Casimir bounds for Mn₁₀ as a 10-site fragment of the simple cubic lattice

Sites 1, 4, 7 are Mn⁴⁺ (s = 3/2); sites 2, 3, 5, 6, 8, 9, 10 are Mn³⁺ (s = 2). H = Σ J Sᵢ·Sⱼ over 13 bonds (model values, cm⁻¹):
J = 40 on 1–2, 1–3, 1–6, 2–7, 4–5, 4–6, 4–9, 5–7, 6–7
J = 4 on 3–8, 6–8, 6–10, 9–10
Bound E₀, the lowest of its 5,000,000 energies, by splitting H into solvable pieces.

Bounds, including those in the coupled state's steps, are rounded outwards (lower ones down, upper ones up). Gaps, the slack and its shares come from the printed numbers.

If H is a sum of pieces, E₀ is at least the sum of their lowest eigenvalues. S(A) sums the spins on the sites A, so S(A)² = Σ s(s+1) + 2Σ Sᵢ·Sⱼ. Two such spins of sizes a and b, coupled to c (written a ⊗ b → c), have S(A)·S(B) = [c(c+1) − a(a+1) − b(b+1)]/2. Images are under (1 4)(2 5)(3 9)(8 10).

Minimizing each bond, E₀ ≥ −9×40×(3/2)×(2 + 1) − 4×4×2×(2 + 1) = −1716. That would need S₆·S(1,4,7,8,10) = −3×4.5 − 2×6 = −25.5, below its minimum −19.

A star is a site with some of its neighbours. A linear program shares the couplings among stars:
  40 S₁·S(2,3,6) ≥ −40×(3/2)×(6 + 1) = −420; likewise S₄·S(5,6,9)
  40 S₇·S(2,5,6) ≥ −40×(3/2)×(6 + 1) = −420
  4 S₈·S(3,6) ≥ −4×2×(4 + 1) = −40; likewise S₁₀·S(6,9)
So E₀ ≥ −2×420 − 420 − 2×40 = −1340. Bicliques such as S(1,7)·S(2,6) gain nothing.

Any state's mean energy bounds E₀ from above. A collinear state with 2, 3, 5, 6, 9 down satisfies every bond and gives −9×120 − 4×16 = −1144. In a coupled state Sᵢ acts as gᵢS(A) (projection theorem), with g = 1 at first. Joining A to B adds the energy K times the product S(A)·S(B), where K = Σ J gᵢgⱼ over the bonds between them:
  Align S(2,3,6) to 6: g = 1/3.
  Align S(4,8,10) to 11/2: g = 3/11 for s = 3/2 and 4/11 for s = 2.
  S₁ with S(2,3,6), 3/2 ⊗ 6 → 9/2: product (24.75 − 3.75 − 42)/2 = −10.5, K = 3×40×(1/3) = 40, energy −420; g scales by (3.75 − 10.5)/24.75 = −3/11 and 14/11.
  S(1,2,3,6) with S₅, 9/2 ⊗ 2 → 13/2: product (48.75 − 24.75 − 6)/2 = 9, K = 0, energy 0; g scales by (24.75 + 9)/48.75 = 9/13 and 4/13.
  S(1,2,3,5,6) with S₇, 13/2 ⊗ 3/2 → 5: product (30 − 48.75 − 3.75)/2 = −11.25, K = 2×40×(42/143) + 40×(4/13) = 5120/143, energy < −402.79; g scales by (48.75 − 11.25)/30 = 5/4 and −1/4.
  S(1,2,3,5,6,7) with S₉, 5 ⊗ 2 → 7: product (56 − 30 − 6)/2 = 10, K = 0, energy 0; g scales by (30 + 10)/56 = 5/7 and 2/7.
  S(1,2,3,5,6,7,9) with S(4,8,10), 7 ⊗ 11/2 → 3/2: product (3.75 − 56 − 35.75)/2 = −44, K = 3×4×(75/286)×(4/11) + 40×(3/11)×(25/91) + 40×(75/286)×(3/11) + 40×(3/11)×(2/7) + 4×(2/7)×(4/11) > 10.5345, energy < −463.51.
So E₀ ≤ −420 − 402.79 − 463.51 = −1286.3, with S = 3/2.

method | certified E₀ | relative gap to −1313.8
13 bonds | ≥ −1716.0 | 31%
+ 44 stars | ≥ −1340.0 | 2.0%
+ 4 bicliques | ≥ −1340.0 | 2.0%
+ mixtures of S(A)², S(B)², S(A)·S(B) (0.8 s) | ≥ −1340.0 | 2.0%
SDP, ⟨O†O⟩ ≥ 0 for O linear in the spins (25 moments, <0.1 s) | ≥ −1803.7 | 37%
SDP, O quadratic (560 moments, 0.4 s) | ≥ −1315.5 | 0.13%
collinear | ≤ −1144.0 | 13%
coupled | ≤ −1286.3 | 2.1%
matrix-product state (80 multiplets kept, S = 3/2, 2 s) | ≤ −1313.8 | 0

Uncertified ⟨Sᵢ·Sⱼ⟩, averaged over images, in the matrix-product state (coupled state in brackets): −3.49 (−3.40) on 1–2, −3.55 (−3.46) on 1–3, −3.31 (−3.32) on 1–6, −3.49 (−3.38) on 2–7, −4.75 (−4.38) on 3–8, −3.38 (−3.30) on 6–7, −4.20 (−4.20) on 6–8. The last split's slack, −1313.8 + 1340 = 26.2, divides among its pieces by how far their means in that state (from unrounded correlations) exceed their minima:
piece | mean | minimum | share with images
40 S₁·S(2,3,6) | −413.87 | −420 | 47%
4 S₈·S(3,6) | −35.77 | −40 | 32%
40 S₇·S(2,5,6) | −414.6 | −420 | 21%